A sum of squares for two coupled anharmonic coordinates

(a) A particle in two dimensions has H = −∇² + V with V = y⁴/4 + 2x² − 2xy (ħ²/2m = 1). E₀ is its lowest energy. Enclose E₀ between a sum of squares and a Gaussian.
(b) As in (a), with V = 4y⁴ + 2x² − 2xy.

Bounds are rounded outwards (lower ones down, upper ones up). Gaps and percentages come from the rounded numbers as printed.

(a) For any real vector field W, H = ΣAᵢ†Aᵢ + U with Aᵢ = ∂ᵢ + Wᵢ and U = V + div W − |W|². So E₀ ≥ min U.

W = (x/2, y/2) has div W = 1 and |W|² = x²/4 + y²/4, so
  U = y⁴/4 + 7x²/4 − 2xy − y²/4 + 1
    = (1/4)(y² − 23/14)² + (7/4)(x − 4y/7)² + 255/784
and E₀ ≥ 255/784 > 0.325.

W = (21x/16 − y/2, 11y/16 − x/2) has div W = 2 and |W|² = 505x²/256 − 2xy + 185y²/256, so
  U = y⁴/4 + 7x²/256 − 185y²/256 + 2
    = (1/4)(y² − 185/128)² + 7x²/256 + 96847/65536
and E₀ ≥ 96847/65536 > 1.477.

Upper bound. Let ψ² be Gaussian with covariance C = [[α, κ], [κ, β]] and mean 0, so that its kinetic energy is tr C⁻¹/4. Here ⟨V⟩ = 3β²/4 + 2α − 2κ. With α = 1/2, β = 3/4 and κ = 1/4, E₀ ≤ (3/5 + 2/5) + (27/64 + 1 − 1/2) = 123/64 < 1.922.

So 1.477 ≤ E₀ ≤ 1.922, a gap of 21% of the zero-point energy (2.12). Numerically (uncertified) E₀ ≈ 1.8692. On the same scale the lower bounds 0.325 and 1.477 miss it by 73% and 19%, and the upper by 2.5%.

(b) W = (x, y) has div W = 2 and |W|² = x² + y², so
  U = 4y⁴ + x² − 2xy − y² + 2
    = 4(y² − 1/4)² + (x − y)² + 7/4
and E₀ ≥ 7/4 = 1.75.

W = (4x/3 − y/3, 5y/3 − x/3) has div W = 3 and |W|² = 17x²/9 − 2xy + 26y²/9, so
  U = 4y⁴ + x²/9 − 26y²/9 + 3
    = 4(y² − 13/36)² + x²/9 + 803/324
and E₀ ≥ 803/324 > 2.478.

Upper bound. Here ⟨V⟩ = 12β² + 2α − 2κ. With α = 2/5, β = 1/5 and κ = 1/25, E₀ ≤ (125/196 + 125/98) + (12/25 + 4/5 − 2/25) = 3051/980 < 3.114.

So 2.478 ≤ E₀ ≤ 3.114, a gap of 21% of the zero-point energy (3.07). Numerically (uncertified) E₀ ≈ 3.0514. On the same scale the lower bounds 1.750 and 2.478 miss it by 42% and 19%, and the upper by 2.0%.